Bounds on the magnetization of the Hubbard model of polypyrrole

An infinite chain of C4H3N units is modelled by one π orbital on each of the sites A, B, C, D (carbon); E (NH). Each cell's bonds, with the far end's cell offset in brackets, are of four types:
  α: A–B, C–D, with t = 2.6
  β: B–C, with t = 2.2
  γ: D–A(1), with t = 2.2
  δ: A–E, D–E, with t = 2.1
Coordination numbers are 3 for A and D, and 2 for B, C and E.

  H = −Σ_bonds t T_ij + Σ_sites [(U/2) q_i² + ε q_i],

with T_ij = Σ_σ (c†_iσ c_jσ + h.c.) and q_i = n_i − Z_i. Here U = 6; ε = 0, Z = 1 on A, B, C and D; ε = −1, Z = 2 on E. Energies are in eV. There are n = 6/5 electrons per site, or 6 per cell. Let m be twice the total Sᶻ per site, and e(m) the lowest energy per site at that m. How large can m be in a ground state, with and without a field term −b m?

Bounds are rounded outwards (lower ones down, upper ones up), and the lines' intercepts down; a tiny safety margin can shift even round values. Percentages come from the printed numbers, and the percentage of saturation is rounded up.

Lower bounds come from Anderson's argument. In a symmetry-averaged state equivalent terms have equal means, so one cell of H − μ Σ q_i − 2bSᶻ has the same mean as any cluster operator h with the same total coefficient for each type of term. That mean is at least the lowest level of h over all particle numbers, or the sum of these if several clusters share h. The equivalent sites are A ~ D and B ~ C. The coefficients are optimized on the sites C0 D0 E0 A1 (I) and A0 B0 C0 D0 (II), and then on D0 A1 B1 C1 D1 E1 A2, in 3 s a point. Sites are named by position, so B1 is site B of cell 1. Upper bounds are from matrix-product states of bond dimension up to 56. The gap between the two is given relative to the energy 1.800 that the lowest trial state gains over uncorrelated sites, filled at random so as to minimize just the on-site terms. These have energy 0.

At m = 1/5, with sites numbered from 1 as listed, the coefficients on four sites, at μ = 0.5 and b = 1.12, round to
  h on I = −2.62 T_12 − 2.2 T_24 − 4.2 T_23 + 5.38 q_2² + 0.35 q_4² + 0.97 q_1² + 3 q_3² − 1.5 q_3 − 1.22 q_2 + 0.3 q_4 + 0.15 q_1 − 2.92 Sᶻ_2 + 0.01 Sᶻ_4 − 0.38 Sᶻ_1 − 2.24 Sᶻ_3.
  h on II = −2.58(T_12 + T_34)/2 − 2.2 T_23 + 0.27(q_1² + q_4²)/2 + 5.03(q_2² + q_3²)/2 − 0.08(q_1 + q_4)/2 − 1.15(q_2 + q_3)/2 − 1.57(Sᶻ_1 + Sᶻ_4)/2 − 4.1(Sᶻ_2 + Sᶻ_3)/2.
With 0, 1, 2, … electrons the lowest levels are about 22.47, 7.80, −1.54, −5.07, −6.373, −6.377, −5.77, −2.70, 5.93 on I; 6.53, −0.06, −3.07, −4.50, −4.673, −4.668, −3.51, −1.43, 4.07 on II. The proved minima give e ≥ [−6.3773 − 4.6732 + 1.12]/5 ≥ −1.987. A separate certificate, not shown, has less rounded coefficients, and its own minima over all particle numbers give −1.986.

At m = 2/3, the coefficients on four sites, at μ = 0.73 and b = 3.09, round to
  h on I = −4.18 T_12 − 2.2 T_24 − 4.2 T_23 + 6.3 q_2² − 0.43 q_4² + 2.98 q_1² + 3 q_3² − 1.73 q_3 − 0.67 q_2 − 0.61 q_4 − 1.1 q_1 − 8.63 Sᶻ_2 − 2.65 Sᶻ_4 − 4.6 Sᶻ_1 − 6.18 Sᶻ_3.
  h on II = −1.02(T_12 + T_34)/2 − 2.2 T_23 + 0.13(q_1² + q_4²)/2 + 3.02(q_2² + q_3²)/2 − 0.18(q_1 + q_4)/2 − 0.36(q_2 + q_3)/2 − 1.08(Sᶻ_1 + Sᶻ_4)/2 − 7.76(Sᶻ_2 + Sᶻ_3)/2.
The levels are about 26.69, 9.00, −1.57, −6.98, −9.741, −9.746, −9.748, −6.92, 6.47 on I; 3.69, −2.19, −3.83, −4.21, −4.420, −4.418, −4.22, −2.91, 2.61 on II. The proved minima give e ≥ [−9.7480 − 4.4201 + 3.09 × 10/3]/5 ≥ −0.774. A separate certificate with less rounded coefficients gives −0.773.

The table's other lower bounds, including all those on 7 sites, come from separate certificates that are not shown. Unless stated otherwise, what follows uses the better lower bound in each row. Full polarization is m = 4/5. Each certificate holds at every m, as a line of slope b below e(m).
m | lower bound, 4 sites | lower bound, 7 sites | upper bound | gap | the better bound's line
0 | −2.115 | −1.884 | −1.800 | 4.7% | −1.884
1/5 | −1.986 | −1.692 | −1.582 | 6.1% | −1.974 + 1.41m
2/5 | −1.575 | −1.275 | −1.220 | 3.1% | −2.278 + 2.507m
8/15 | −1.180 | −0.941 | −0.906 | 1.9% | −2.279 + 2.508m
3/5 | −0.977 | −0.773 | −0.747 | 1.4% | −2.287 + 2.522m
2/3 | −0.773 | −0.605 | −0.587 | 1.0% | −2.287 + 2.522m
4/5 | −0.328 | −0.268 | −0.264 | 0.22% | –
At full polarization any large enough b will do, so no line is listed.

Without a field, no line may lie above a trial energy at the ground state's m. Here the state with m = 0 reaches −1.800, so m ≤ (−1.800 + 1.974)/1.41 ≤ 0.13. That is 17% of saturation at most. By convexity and spin reversal e(0) is the minimum, so full polarization costs at least −0.268 + 1.800 = 1.532 and at most −0.264 + 1.884 = 1.62 eV per site. To beat the state with m = 3/5, saturation needs b ≥ (−0.268 + 0.747)/0.2 ≥ 2.395.

In a field, m minimizes e − bm. A line a + sm and a trial value Φ of e − bm then require a + (s − b)m ≤ Φ.
  At b = 0.5 the state with m = 0 reaches −1.800, so m ≤ (−1.800 + 1.974)/(1.41 − 0.5) ≤ 0.20.
  At b = 1 the state with m = 0 reaches −1.800, so m ≤ (−1.800 + 2.278)/(2.507 − 1) ≤ 0.32.
  At b = 1.5 the state with m = 1/5 reaches −1.882, so m ≤ (−1.882 + 2.278)/(2.507 − 1.5) ≤ 0.40.
  At b = 2 the state with m = 2/5 reaches −2.020, so m ≥ (−2.020 + 1.974)/(1.41 − 2) ≥ 0.07 and m ≤ (−2.020 + 2.278)/(2.507 − 2) ≤ 0.51.

Convexity also brackets the field that holds a given m between chords:
  m = 1/5: b ≥ (−1.692 + 1.800)/0.2 ≥ 0.54 and b ≤ (−0.906 + 1.692)/(1/3) ≤ 2.36
  m = 2/5: b ≥ (−1.275 + 1.582)/0.2 ≥ 1.53 and b ≤ (−0.264 + 1.275)/0.4 ≤ 2.53
  m = 8/15: b ≥ (−0.941 + 1.220)/(2/15) ≥ 2.09 and b ≤ (−0.264 + 0.941)/(4/15) ≤ 2.54
  m = 3/5: b ≥ (−0.773 + 1.220)/0.2 ≥ 2.23 and b ≤ (−0.264 + 0.773)/0.2 ≤ 2.55
  m = 2/3: b ≥ (−0.605 + 1.220)/(4/15) ≥ 2.30 and b ≤ (−0.264 + 0.605)/(2/15) ≤ 2.56